Three different atoms in a one-dimensional trap

Atoms A, B and C of masses 1, 2 and 1 move on a continuous line, each in a harmonic trap with ħ = ω = 1. Pairs repel by gδ(x − x′), with g(AB) = 0, g(AC) = 10 and g(BC) = 1. E is the third level of even parity of the internal motion, without the centre of mass's ½.

Bounds are rounded outwards (lower ones down, upper ones up). Gaps come from the printed numbers.

In mass-scaled coordinates this is a plane oscillator, where a pair of reduced mass μ makes a δ line of strength γ = g√μ: 10√(1/2) = 7.0711 for AC and 1√(2/3) = 0.81650 for BC. Each ordering fills a wedge of angle φ, with cos²φ = (2/3) × (1/2)/1² = 1/3 (54.736°) for BAC, cos²φ = (2/3) × (2/3)/2² = 1/9 (70.529°) for ABC and cos²φ = (1/2) × (2/3)/1² = 1/3 (54.736°) for ACB. Free levels are 1, 3, 3, 3, 5, 5, 5, 5, …, and hard cores on all three pairs give 1 + 180°/54.736° in ACB, so 3 ≤ E ≤ 4.289.

In the free states with (2, 0), (1, 1) and (0, 2) quanta along and across AB, √π V = 7.0711 × [[1/3, 0, 1/3], [0, 2/3, 1/3], [1/3, 1/3, 1/2]] + 0.81650 × [[11/27, 4/27, 4/27], [4/27, 8/27, −10/27], [4/27, −10/27, 43/54]] ≈ [[2.690, 0.121, 2.478], [0.121, 4.956, 2.055], [2.478, 2.055, 4.186]], with eigenvalues 0.523, 3.944 and 7.366, so first order estimates 3 + 3.944/√π = 5.225, beyond even the hard-core value.

Weinstein weakens each line by letting it act on only n Hermite modes. With G their free resolvent, each negative eigenvalue of 1/γ + G(ε) is a level lifted above ε. Take ε = 3.15 and the mode exp(−x²/2), which leaves 2.65 for the motion across. On one line G = Γ(−1.075)/2Γ(−0.575) = −1.7944. Between lines √π G = Σⱼ C(2j, j) 4⁻ʲ cos²ʲφ/(2j + 1 − ε):
AC and BC: −1/2.15 − (1/6)/0.15 + (1/24)/1.85 + (5/432)/3.85 + (35/10368)/5.85 + …, so the whole series gives G = −0.8745.
On AC and BC, 1/γ + G = [[0.1414 − 1.7944, −0.8745], [−0.8745, 1.2247 − 1.7944]], with eigenvalues −2.14 and −0.083. Of four free levels under 3.15, two can stay, so E ≥ 3.15. At 3.2, [[−1.172, −0.711], [−0.711, −0.089]] lifts one of four, too few.

Rayleigh–Ritz with polynomials in each wedge's polar coordinates gives upper bounds. Gaps are relative to the shift from 3, about 0.829.
n | trial functions | lower | upper | gap | time
1 | hard cores | 3.15 | 4.29 | 138% | 40 ms
2 | 19 | 3.827 | 3.907 | 9.7% | 40 ms
4 | 61 | 3.82906 | 3.82939 | 0.040% | 50 ms
8 | 127 | 3.829276 | 3.829359 | 0.010% | 70 ms
16 | 271 | 3.829331 | 3.829359 | 0.0034% | 0.14 s
32 | 433 | 3.8293491 | 3.8293581 | 0.0011% | 0.33 s
So 3.8293491 ≤ E ≤ 3.8293581. Eight modes give 3.213 without AC (whose trial ⟨V⟩ is 0.176) and 3.777 without BC (whose trial ⟨V⟩ is 0.015).

The same methods enclose the other low levels of this symmetry.
level | free | bounds (lower at n = 8) | all cores hard
lowest | 1 | [2.07290, 2.07344] | 1 + 180°/70.529° ≈ 3.552 in ABC
second | 3 | [3.274389, 3.274411] | 1 + 180°/54.736° ≈ 4.289 in BAC
fourth | 3 | [4.0162, 4.0175] | 3 + 180°/70.529° ≈ 5.552 in ABC
fifth | 5 | [5.072423, 5.072424] | 1 + 360°/70.529° ≈ 6.104 in ABC
sixth | 5 | [5.246667, 5.246717] | 3 + 180°/54.736° ≈ 6.289 in BAC

Scaling all couplings:
g(AC), g(BC) | lower at n = 16 | upper
1, 0.1 | 3.2079576 | 3.2079604
5, 0.5 | 3.662756 | 3.662796
20, 2 | 3.939811 | 3.939830
100, 10 | 4.1565534 | 4.1565617